Ising model on the lattice of coupled ladders, with J₁, J₁′, J₂, J₃, J₄ and J₅

The infinite lattice of coupled ladders has sites (0,0), (3,0), repeated with periods (0,3) and (7,0), with metric R² = x² + y². Each site has a spin σ = ±1, and H = Σ J σᵢσⱼ, counting each pair once, with couplings labelled by symmetry class.

class | R² | example | pairs per site
1 | 9 | (0,0) to (0,3) | 1
1′ | 9 | (0,0) to (3,0) | 1/2
2 | 16 | (−4,0) to (0,0) | 1/2
3 | 18 | (0,0) to (3,3) | 1
4 | 25 | (−4,0) to (0,3) | 1
5 | 36 | (0,0) to (0,6) | 1

Bound the ground-state energy per site, E₀, for (J₁, J₁′, J₂, J₃, J₄, J₅) = (3, −1, 3, −1, −1, 3), (6, 4, 6, −2, −1, 6), (3, 1, 1, 2, 1, 1) and (4, 1, 3, 2, 1, 1).

With spatial averages C = ⟨σᵢσⱼ⟩, the energy per site is E = J₁C₁ + (1/2)J₁′C₁′ + (1/2)J₂C₂ + J₃C₃ + J₄C₄ + J₅C₅. An inequality that holds in every state of a small cluster can be averaged over all the cluster's symmetry images. That makes it a linear constraint on these moments in any configuration, periodic or not. Below, a, b, c, … are the values on a cluster's sites, in order, and brackets give the classes of their pairs. Each step adds a constraint that the last optimum violates, and minimizes E again. The steps were picked from a wider search, with the final certificate known.

For (3, −1, 3, −1, −1, 3), E = 3C₁ − (1/2)C₁′ + (3/2)C₂ − C₃ − C₄ + 3C₅. Term by term, E ≥ −10 at the moments (C₁, C₁′, C₂, C₃, C₄, C₅) = (−1, 1, −1, 1, 1, −1).
On the straight row a (0,−3), b (0,0), c (0,3) [ab, bc in class 1; ac in 5], ⟨(a+b+c)²⟩ = 3 + 4C₁ + 2C₅ ≥ 1, as the sum is odd, so L₁ = 1 + 2C₁ + C₅ ≥ 0. It was −2 at the last optimum; now linear programming gives E ≥ −7 at (0, 1, −1, 1, 1, −1).
On the right triangle a (−4,0), b (0,0), c (0,3) [bc in 1; ab in 2; ac in 4], (a+b−c)² ≥ 1 gives L₂ = 1 − C₁ + C₂ − C₄ ≥ 0. It was −1; now E ≥ −6 at (0, 1, −1, 1, 0, −1).
On (0,−3), (3,0), (0,3) [ab, bc in 3; ac in 5], (a−b+c)² ≥ 1 gives L₃ = 1 − 2C₃ + C₅ ≥ 0. It was −2; now E ≥ −5 at (0, 1, −1, 0, 0, −1).
The certificate is E + 5 = 2L₁ + L₂ + (1/2)L₃ + (1/2)(1 − C₁′) + (1/2)(1 + C₂) + (1/2)(1 + C₅), in which no term is negative. From above, a search of periodic cells suggests σ = −1 only where 2x + 7y ≡ 0, 6, 7, 13 mod 28 (8-site cell). Per cell 4 of 8, 0 of 4, 4 of 4, 4 of 8, 4 of 8 and 8 of 8 pairs are antiparallel, which matches the optimum, so E₀ = −5.
Relative to the ordering energy (a uniformly random configuration’s energy minus this one’s), 5, the gap went 100%, 40%, 20%, 0, and dropping one constraint reopens it to 80% (L₁), 20% (L₂) or 20% (L₃). For general couplings the multipliers are (J₁ − J₄)/2 on L₁, −J₄ on L₂, −J₃/2 on L₃, −J₁′/2 on (1 − C₁′), (J₂ + 2J₄)/2 on (1 + C₂) and (J₃ + J₄ + 2J₅ − J₁)/2 on (1 + C₅). Varying J₃ alone, the proof holds for −2 ≤ J₃ ≤ 0.

For (6, 4, 6, −2, −1, 6), E = 6C₁ + 2C₁′ + 3C₂ − 2C₃ − C₄ + 6C₅. With L₁ to L₃, E ≥ −11 at (0, −1, −1, 0, 0, −1).
The certificate is E + 11 = (7/2)L₁ + L₂ + L₃ + 2(1 + C₁′) + 2(1 + C₂) + (3/2)(1 + C₅). Take σ = −1 only where 4x + 7y ≡ 0, 5, 7, 26 mod 28 (8-site cell). Per cell 4 of 8, 4 of 4, 4 of 4, 4 of 8, 4 of 8 and 8 of 8 pairs are antiparallel, which matches the optimum, so E₀ = −11.
Relative to the ordering energy, 11, dropping one constraint reopens the gap to 64% (L₁), 9.1% (L₂) or 18% (L₃). The simpler choice of σ = −1 only where 2x + 7y ≡ 0, 13 mod 14 (4-site cell) has moments (−1, −1, −1, 1, 1, 1), so the certificate's nonzero term is 1 + C₅ = 2, and it lies (3/2)·2 = 3 above the lower bound.

For (3, 1, 1, 2, 1, 1), E = 3C₁ + (1/2)C₁′ + (1/2)C₂ + 2C₃ + C₄ + C₅. With L₁ to L₃, E ≥ −6 at (−1, −1, −1, −1, −1, 1).
On the sites of L₂, (a+b+c)² ≥ 1 gives L₄ = 1 + C₁ + C₂ + C₄ ≥ 0. It was −2; now E ≥ −5 at (−1, −1, 1, −1, −1, 1).
On (0,0), (3,0), (0,3) [ac in 1; ab in 1′; bc in 3], (a+b+c)² ≥ 1 gives L₅ = 1 + C₁ + C₁′ + C₃ ≥ 0. It was −2; now E ≥ −4 at (−1, 1, 1, −1, −1, 1).
The certificate is E + 4 = L₁ + (1/2)L₄ + (1/2)L₅ + (3/2)(1 + C₃) + (1/2)(1 + C₄). Take σ = −1 only where y ≡ 0 mod 2 (4-site cell). Per cell 4 of 4, 0 of 2, 0 of 2, 4 of 4, 4 of 4 and 0 of 4 pairs are antiparallel, which matches the optimum, so E₀ = −4.
Relative to the ordering energy, 4, the gap went 50%, 25%, 0, and dropping one constraint reopens it to 50% (L₁), 25% (L₄) or 25% (L₅). For general couplings the multipliers are J₅ on L₁, J₂/2 on L₄, J₁′/2 on L₅, (2J₁ − J₁′ − J₂ − 4J₅)/2 on (1 + C₁), (2J₃ − J₁′)/2 on (1 + C₃) and (2J₄ − J₂)/2 on (1 + C₄). Varying J₄ alone, the proof holds for J₄ ≥ 1/2. Below 1/2 the structure is beaten by σ = −1 only where x + 7y ≡ 0, 3 mod 14 (4-site cell), with moments (−1, 1, −1, −1, 1, 1).

For (4, 1, 3, 2, 1, 1), E = 4C₁ + (1/2)C₁′ + (3/2)C₂ + 2C₃ + C₄ + C₅. With L₁ to L₅, E ≥ −5 at (−1, 1, −1, −1, 1, 1).
The certificate is E + 5 = L₁ + L₄ + (1/2)L₅ + (1/2)(1 + C₁) + (1/2)(1 + C₂) + (3/2)(1 + C₃). Take σ = −1 only where x + 7y ≡ 0, 3 mod 14 (4-site cell). Per cell 4 of 4, 0 of 2, 2 of 2, 4 of 4, 0 of 4 and 0 of 4 pairs are antiparallel, which matches the optimum, so E₀ = −5.
Relative to the ordering energy, 5, dropping one constraint reopens the gap to 40% (L₁), 40% (L₄) or 20% (L₅). As C₁′ = 1 + L₅ − (1 + C₁) − (1 + C₃), and C₁′ ≤ 1 always, any configuration within ε of E₀ has 1 − 2ε ≤ C₁′ ≤ 1.

The searches whose results were kept took under 0.01 s, with candidate clusters and inequalities already listed.